Exactly solvable pieces for the spin-1 Heisenberg model on a modulated face-centred cubic lattice, J = (1, 1/3, 1/4)

Spins 1 sit on an infinite face-centred cubic lattice with a periodic pattern of couplings. Its 3D cell has one site (A), and A(1,−1,0) is A shifted by (1,−1,0) cells. Each cell's six bonds form three symmetry classes:
class 1, J₁ = 1: A–A(1,−1,0) (making chains)
class 2, J₂ = 1/3: A–A(1,0,0), A–A(0,1,0), A–A(1,0,1), A–A(0,1,1) (making a connected net)
class 3, J₃ = 1/4: A–A(0,0,1) (making chains)
H = Σ J Sᵢ·Sⱼ counts each bond once, with ħ = 1. Bound the ground-state energy per site, e.

Decimal bounds are rounded outwards (lower ones down, upper ones up). Gaps and percentages come from the printed numbers.

Let cₖ be the mean of ⟨S·S⟩ over class k. The classes have 1, 4 and 1 bonds per site, so e = c₁ + (4/3)c₂ + (1/4)c₃. An operator inequality on a small piece, averaged over its symmetry copies, constrains c₁, c₂ and c₃ in any state. Minimizing e under such constraints gives a lower bound. A piece's sites are numbered as listed, and a sum of spins shares its letter with its quantum number.

Single bonds allow −2 ≤ c₁, c₂, c₃ ≤ 1, so e ≥ −31/6, with the optimum c = (−2, −2, −2).

Stars.
(a) On the four-arm star {A, A(1,0,0), A(−1,0,0), A(1,−1,0), A(−1,1,0)}, K = S₂+S₃+S₄+S₅ and T = S₁+K give S₁·K = (1/2)T(T+1) − (1/2)K(K+1) − 1, with minimum −5 at (K, T) = (4, 3) (next −4 at (3, 2), then −3 at (2, 1)). Its bonds 1–4, 1–5 (class 1) and 1–2, 1–3 (class 2) give 2c₁ + 2c₂ ≥ −5, which the last optimum's −8 violates.
(b) The four-arm star {A, A(0,0,1), A(0,0,−1), A(1,−1,0), A(−1,1,0)} has the levels of (a). Its bonds 1–4, 1–5 (class 1) and 1–2, 1–3 (class 3) give 2c₁ + 2c₃ ≥ −5, which the last optimum's −8 violates.
(c) On the ten-arm star {A, A(1,0,0), A(−1,0,0), A(0,1,0), A(0,−1,0), A(1,−1,0), A(−1,1,0), A(1,0,1), A(−1,0,−1), A(0,1,1), A(0,−1,−1)}, K = S₂+…+S₁₁ and T = S₁+K give S₁·K = (1/2)T(T+1) − (1/2)K(K+1) − 1, with minimum −11 at (K, T) = (10, 9) (next −10 at (9, 8), then −9 at (8, 7)). Its bonds 1–6, 1–7 (class 1) and 1–2, 1–3, 1–4, 1–5, 1–8, 1–9, 1–10, 1–11 (class 2) give 2c₁ + 8c₂ ≥ −11, which the last optimum's −20 violates.
By (a), (b) and (c), e = (5/18)(2c₁ + 2c₂) + (1/8)(2c₁ + 2c₃) + (7/72)(2c₁ + 8c₂) ≥ −25/18 − 5/8 − 77/72 = −37/12, now at c = (−3/2, −1, −1).

Simplices.
(d) On the triangle {A, A(1,0,0), A(0,1,0)}, T = S₁+S₂+S₃ gives S₁·S₂ + S₁·S₃ + S₂·S₃ = (1/2)T(T+1) − 3, with minimum −3 at T = 0 (next −2 at 1, then 0 at 2). Its bonds 2–3 (class 1) and 1–2, 1–3 (class 2) give c₁ + 2c₂ ≥ −3, which the last optimum's −7/2 violates.
(e) On the tetrahedron {A, A(−1,0,0), A(0,−1,0), A(0,0,1)}, T = S₁+S₂+S₃+S₄ gives S₁·S₂ + S₁·S₃ + S₁·S₄ + S₂·S₃ + S₂·S₄ + S₃·S₄ = (1/2)T(T+1) − 4, with minimum −4 at T = 0 (next −3 at 1, then −1 at 2). Its bonds 2–3 (class 1), 1–2, 1–3, 2–4, 3–4 (class 2) and 1–4 (class 3) give c₁ + 4c₂ + c₃ ≥ −4, which the last optimum's −13/2 violates.
The new optimum also rests on a piece of an earlier kind.
(f) On the two-arm star {A, A(1,−1,0), A(−1,1,0)}, K = S₂+S₃ and T = S₁+K give S₁·K = (1/2)T(T+1) − (1/2)K(K+1) − 1, with minimum −3 at (K, T) = (2, 1) (next −2 at (1, 0), then −1 at (1, 1) and (2, 2)). Its two bonds of class 1 give 2c₁ ≥ −3, which the last optimum's −3 just meets.
By (f), (d) and (e), e = (7/24)(2c₁) + (1/6)(c₁ + 2c₂) + (1/4)(c₁ + 4c₂ + c₃) ≥ −7/8 − 1/2 − 1 = −19/8, now at c = (−3/2, −3/4, 1/2).

Complete multipartite pieces gain nothing, as c = (−3/2, −3/4, 1/2) still satisfies all 9 inequalities kept for these pieces, which aren't listed here.

Pieces with weighted inner bonds.
(g) On the 5-site piece {A, A(−1,1,0), A(1,0,0), A(1,−1,0), A(1,0,1)}, K = S₃+S₄+S₅, L = S₂+K and T = S₁+L give 2S₁·L + S₃·S₄ + S₃·S₅ + S₄·S₅ = T(T+1) − L(L+1) + (1/2)K(K+1) − 5, with minimum −8 at (K, L, T) = (1, 2, 1) and (2, 3, 2) (next −7 at (0, 1, 0) and (3, 4, 3)). Its bonds 1–2, 1–4 (class 1), 1–3, 1–5, 3–4, 4–5 (class 2) and 3–5 (class 3), counted with their weights, give 4c₁ + 6c₂ + c₃ ≥ −8, which the last optimum's −10 violates.
The new optimum also rests on a piece of an earlier kind.
(h) On the three-arm star {A, A(0,0,1), A(1,−1,0), A(−1,1,0)}, K = S₂+S₃+S₄ and T = S₁+K give S₁·K = (1/2)T(T+1) − (1/2)K(K+1) − 1, with minimum −4 at (K, T) = (3, 2) (next −3 at (2, 1), then −2 at (1, 0)). Its bonds 1–3, 1–4 (class 1) and 1–2 (class 3) give 2c₁ + c₃ ≥ −4, which the last optimum's −5/2 satisfies.
By (f), (h) and (g), e = (1/36)(2c₁) + (1/36)(2c₁ + c₃) + (2/9)(4c₁ + 6c₂ + c₃) ≥ −1/12 − 1/9 − 16/9 = −71/36, now at c = (−3/2, −1/6, −1).

Trial states give upper bounds.
Put A up, reversing with each step along the second or third axis. Then 1 of 1, 2 of 4 and 1 of 1 bonds are antiparallel, so c = (−1, 0, −1) and e ≤ −5/4 = −1.25.
On each antiparallel bond of class 1, with i up and j down, now apply exp(−2iθ SˣᵢSʸⱼ), and write s = sin θ, u = cos θ. These gates commute, and a partner of spin S shortens a site's mean spin by u^(2S). Summing 2S over a site's partners gives m = 4. With g = uᵐ⁻¹, a gated bond's ⟨S·S⟩ is multiplied by gᵢgⱼ + s(gᵢ + gⱼ), and any other's by u^(2S) for each partner that its ends don't share:
  c₁ = −u⁶ − 2su³
  c₂ = 0
  c₃ = −u⁸
At s = 0.22, c ≈ (−1.27016, 0, −0.82001) and e ≤ −1.4751.

Each row keeps the pieces above it, except in the last column. Gaps run from the exact fractions above to the −1.4751 of the gated state, relative to its magnitude.
pieces added | inequalities kept for these pieces (the strongest for each left side) | e ≥ | gap | e ≥ from these and single bonds
single bonds | 6 | −5.1667 | 250% | −5.1667
stars | 21 | −3.0834 | 109% | −3.0834
simplices | 3 | −2.3750 | 61% | −2.6667
complete multipartite pieces | 9 | −2.3750 | 61% | −3.6042
pieces with weighted inner bonds | 247 | −1.9723 | 34% | −1.9815
The last column also rests on:
  2c₁ + 2c₂ ≥ −6, from equal weights on the square {A, A(1,0,0), A(0,1,0), A(1,−1,0)} (opposite corners first)
  2c₁ + 3c₂ + c₃ ≥ −8, from equal weights on the complete bipartite graph of 2 + 3 sites {A, A(1,0,0), A(0,1,0), A(0,0,−1), A(1,−1,0)}
  8c₂ ≥ −10, from equal weights on the complete bipartite graph of 2 + 4 sites {A, A(0,0,1), A(−1,0,0), A(0,−1,0), A(1,0,1), A(0,1,1)}
  3c₁ + 2c₂ ≥ −5, from weights 1 (1–2, 1–3, 1–4, 1–5, 4–5) on the 5-site piece {A, A(1,−1,0), A(−1,1,0), A(1,0,0), A(0,1,0)}
  6c₁ + 5c₂ + 3c₃ ≥ −13, from weights 3 (1–2, 1–3, 1–4, 1–5) and 1 (3–4, 3–5) on the 5-site piece {A, A(−1,1,0), A(1,0,0), A(0,0,−1), A(1,−1,0)}
  for simplices, e = (7/12)c₁ + (1/6)(c₁ + 2c₂) + (1/4)(c₁ + 4c₂ + c₃) ≥ −7/6 − 1/2 − 1 = −8/3
  for complete multipartite pieces, e = (1/4)(2c₁ + 2c₂) + (1/4)(2c₁ + 3c₂ + c₃) + (1/96)(8c₂) ≥ −3/2 − 2 − 5/48 = −173/48
  for pieces with weighted inner bonds, e = (1/27)(3c₁ + 2c₂) + (7/36)(4c₁ + 6c₂ + c₃) + (1/54)(6c₁ + 5c₂ + 3c₃) ≥ −5/27 − 14/9 − 13/54 = −107/54
Of the inequalities kept in all rows together, 267 aren't printed above, as no bound in the table needs them.

So −1.9723 ≤ e ≤ −1.4751. The gated state leaves slack 0.4597 in (f), 0.6397 in (h) and 2.0994 in (g). Multiplied by 1/36, 1/36 and 2/9, that is 2.6%, 3.6% and 93.8% of the gap of 0.4972. With e ≤ −1.4751, single bonds and the lettered inequalities force −1.500 ≤ c₁ ≤ −0.087; −1.229 ≤ c₂ ≤ 0.207.

Varying J₃ alone also uses:
  2c₃ ≥ −3, from equal weights on the two-arm star {A, A(0,0,1), A(0,0,−1)}
  3c₁ + 2c₂ ≥ −5, as above
  c₁ + 6c₂ + 4c₃ ≥ −8, from weights 2 (1–2, 1–3, 1–4, 1–5) and 1 (3–4, 3–5, 4–5) on the 5-site piece {A, A(0,0,1), A(1,0,0), A(0,1,0), A(0,0,−1)}
  2c₁ + 7c₂ + 2c₃ ≥ −7, from weights 1 (1–2, 1–3, 1–4, 1–5, 1–6, 2–3, 2–4, 2–5, 2–6, 3–4, 5–6) on the 6-site piece {A, A(1,0,0), A(0,1,0), A(0,0,−1), A(1,−1,0), A(1,0,1)}
  5c₁ + 8c₂ ≥ −10, from weights 5 (1–2) and 1 (1–3, 1–4, 1–5, 1–6, 2–3, 2–4, 2–5, 2–6) on the 6-site piece {A, A(1,−1,0), A(1,0,0), A(0,−1,0), A(1,0,1), A(0,−1,−1)}
The bound is then a broken line:
J₃ | optimal c | e ≥
0 to 1/5 | (−10/7, −5/14, −1/7) | −40/21 − (1/7)J₃
1/5 to 2/9 | (−3/2, −1/4, −1/2) | −11/6 − (1/2)J₃
2/9 to 1/3 | (−3/2, −1/6, −1) | −31/18 − J₃
1/3 to 1 | (−53/42, −2/7, −26/21) | −23/14 − (26/21)J₃
1 to 5/3 | (−26/21, −2/7, −53/42) | −34/21 − (53/42)J₃
5/3 to 2 | (−1, −1/6, −3/2) | −11/9 − (3/2)J₃